Concavity in a coupling for hard-core bosons on a square with a triangular roof

The bonds ⟨ij⟩ are 1–2, 1–4, 1–5, 2–3, 2–5, 3–4. N bosons, at most one to a site, have H = Σ [V nᵢnⱼ − t(bᵢ†bⱼ + bⱼ†bᵢ)]. Bound the lowest eigenvalue E(V) over the whole range given, and at its midpoint the ground-state mean O of dH/dV, which is Σ nᵢnⱼ.
  (a) N = 2; t = 2 on 1–4, 2–3 and 1 elsewhere; 0 ≤ V ≤ 6
  (b) N = 2; t = 2 on 3–4 and 3 elsewhere; 3 ≤ V ≤ 5
  (c) N = 2; t = 1; −3 ≤ V ≤ 1
  (d) N = 2; t = 2; 2 ≤ V ≤ 4

Bounds are rounded outwards (lower ones down, upper ones up). Percentages come from the rounded numbers as printed.

(a) No off-diagonal element is positive, so by Perron–Frobenius some ground state is nonnegative and has every symmetry. Up to the site permutation (1 2)(3 4), the amplitudes (with their weights) are ψ₁ on 11000 (1), ψ₂ on 10100 (2), ψ₃ on 10010 (2), ψ₄ on 10001 (2), ψ₅ on 00110 (1), ψ₆ on 00101 (2). The weight w counts the configurations that share an amplitude. H is symmetric for the squared norm Σ wψ², and ⟨H⟩ = Σ wψ(Hψ)/Σ wψ². On the amplitudes, H acts as
  (Hψ)₁ = Vψ₁ − 4ψ₂ − 2ψ₄
  (Hψ)₂ = −2ψ₁ − 2ψ₃ − 2ψ₅ − ψ₆
  (Hψ)₃ = −2ψ₂ + Vψ₃ − ψ₆
  (Hψ)₄ = −ψ₁ + (−1 + V)ψ₄ − 2ψ₆
  (Hψ)₅ = −4ψ₂ + Vψ₅
  (Hψ)₆ = −ψ₂ − ψ₃ − 2ψ₄ − ψ₆

For any positive ψ, the lowest level is a weighted average of the entry-by-entry ratios Hψ/ψ, as the overlap of ψ with that nonnegative ground state shows. So the least ratio is a lower bound (Barta). Barta's bound at the two ends:
  at V = 0, ψ = (57, 58, 30, 31, 45, 36) gives Hψ = (−294, −300, −152, −160, −232, −186) and E ≥ −150/29 ≥ −5.18
  at V = 6, ψ = (27, 55, 17, 14, 24, 44) gives Hψ = (−86, −180, −52, −45, −76, −144) and E ≥ −36/11 ≥ −3.28
A minimum of linear functions is concave, so in between E lies above the chord through these bounds: E ≥ −5.18 + 0.316V, with its left end kept and its slope rounded down.

The trial state (10, 15, 6, 5, 9, 11) gives
  E ≤ [−700 − 1830 − 492 − 370 − 540 − 924 + (100 + 72 + 50 + 81)V]/(100 + 450 + 72 + 50 + 81 + 242) = (−4856 + 303V)/995,
so −4.232 ≤ E(3) ≤ −3.96. The midpoint's ground state is a trial state at both ends, so E(midpoint ± s) ≤ E(midpoint) ± sO. Thus (−3.28 + 3.96)/3 ≤ O ≤ (−3.96 + 5.18)/3, or 0.226 ≤ O ≤ 0.407. Numerically (uncertified) E(3) ≈ −3.971 and O ≈ 0.308, so the range is 59% of |O|.

(b) Now
  (Hψ)₁ = Vψ₁ − 6ψ₂ − 6ψ₄
  (Hψ)₂ = −3ψ₁ − 5ψ₃ − 3ψ₅ − 3ψ₆
  (Hψ)₃ = −5ψ₂ + Vψ₃ − 3ψ₆
  (Hψ)₄ = −3ψ₁ + (−3 + V)ψ₄ − 3ψ₆
  (Hψ)₅ = −6ψ₂ + Vψ₅
  (Hψ)₆ = −3ψ₂ − 3ψ₃ − 3ψ₄ − 2ψ₆

Barta's bound at the two ends:
  at V = 3, ψ = (33, 45, 28, 23, 22, 39) gives Hψ = (−309, −422, −258, −216, −204, −366) and E ≥ −216/23 ≥ −9.40
  at V = 5, ψ = (36, 57, 32, 25, 25, 51) gives Hψ = (−312, −496, −278, −211, −217, −444) and E ≥ −148/17 ≥ −8.71
The chord gives E ≥ −10.435 + 0.345V.

The trial state (10, 15, 9, 7, 7, 13) gives
  E ≤ [−1320 − 4050 − 2052 − 1260 − 630 − 3094 + (100 + 162 + 98 + 49)V]/(100 + 450 + 162 + 98 + 49 + 338) = (−12406 + 409V)/1197,
so −9.055 ≤ E(4) ≤ −8.99. The ends then give (−8.71 + 8.99) ≤ O ≤ (−8.99 + 9.4), or 0.280 ≤ O ≤ 0.410. Numerically E(4) ≈ −8.999 and O ≈ 0.336, so the range is 39% of |O|.

(c) Now
  (Hψ)₁ = Vψ₁ − 2ψ₂ − 2ψ₄
  (Hψ)₂ = −ψ₁ − 2ψ₃ − ψ₅ − ψ₆
  (Hψ)₃ = −2ψ₂ + Vψ₃ − ψ₆
  (Hψ)₄ = −ψ₁ + (−1 + V)ψ₄ − ψ₆
  (Hψ)₅ = −2ψ₂ + Vψ₅
  (Hψ)₆ = −ψ₂ − ψ₃ − ψ₄ − ψ₆

Barta's bound at the two ends:
  at V = −3, ψ = (48, 24, 25, 40, 18, 19) gives Hψ = (−272, −135, −142, −227, −102, −108) and E ≥ −108/19 ≥ −5.69
  at V = 1, ψ = (38, 56, 37, 26, 26, 50) gives Hψ = (−126, −188, −125, −88, −86, −169) and E ≥ −44/13 ≥ −3.39
The chord gives E ≥ −3.965 + 0.575V.

The trial state (15, 13, 11, 11, 8, 11) gives
  E ≤ [−720 − 1456 − 814 − 814 − 208 − 1012 + (225 + 242 + 242 + 64)V]/(225 + 338 + 242 + 242 + 64 + 242) = (−5024 + 773V)/1353,
so −4.540 ≤ E(−1) ≤ −4.28. The ends then give (−3.39 + 4.28)/2 ≤ O ≤ (−4.28 + 5.69)/2, or 0.445 ≤ O ≤ 0.705. Numerically E(−1) ≈ −4.286 and O ≈ 0.577, so the range is 45% of |O|.

(d) Now
  (Hψ)₁ = Vψ₁ − 4ψ₂ − 4ψ₄
  (Hψ)₂ = −2ψ₁ − 4ψ₃ − 2ψ₅ − 2ψ₆
  (Hψ)₃ = −4ψ₂ + Vψ₃ − 2ψ₆
  (Hψ)₄ = −2ψ₁ + (−2 + V)ψ₄ − 2ψ₆
  (Hψ)₅ = −4ψ₂ + Vψ₅
  (Hψ)₆ = −2ψ₂ − 2ψ₃ − 2ψ₄ − 2ψ₆

Barta's bound at the two ends:
  at V = 2, ψ = (38, 56, 37, 26, 26, 50) gives Hψ = (−252, −376, −250, −176, −172, −338) and E ≥ −88/13 ≥ −6.77
  at V = 4, ψ = (33, 60, 35, 23, 24, 57) gives Hψ = (−200, −368, −214, −134, −144, −350) and E ≥ −350/57 ≥ −6.15
The chord gives E ≥ −7.39 + 0.31V.

The trial state (6, 10, 6, 4, 4, 9) gives
  E ≤ [−336 − 1240 − 696 − 304 − 160 − 1044 + (36 + 72 + 32 + 16)V]/(36 + 200 + 72 + 32 + 16 + 162) = (−3780 + 156V)/518,
so −6.460 ≤ E(3) ≤ −6.39. The ends then give (−6.15 + 6.39) ≤ O ≤ (−6.39 + 6.77), or 0.240 ≤ O ≤ 0.380. Numerically E(3) ≈ −6.397 and O ≈ 0.309, so the range is 45% of |O|.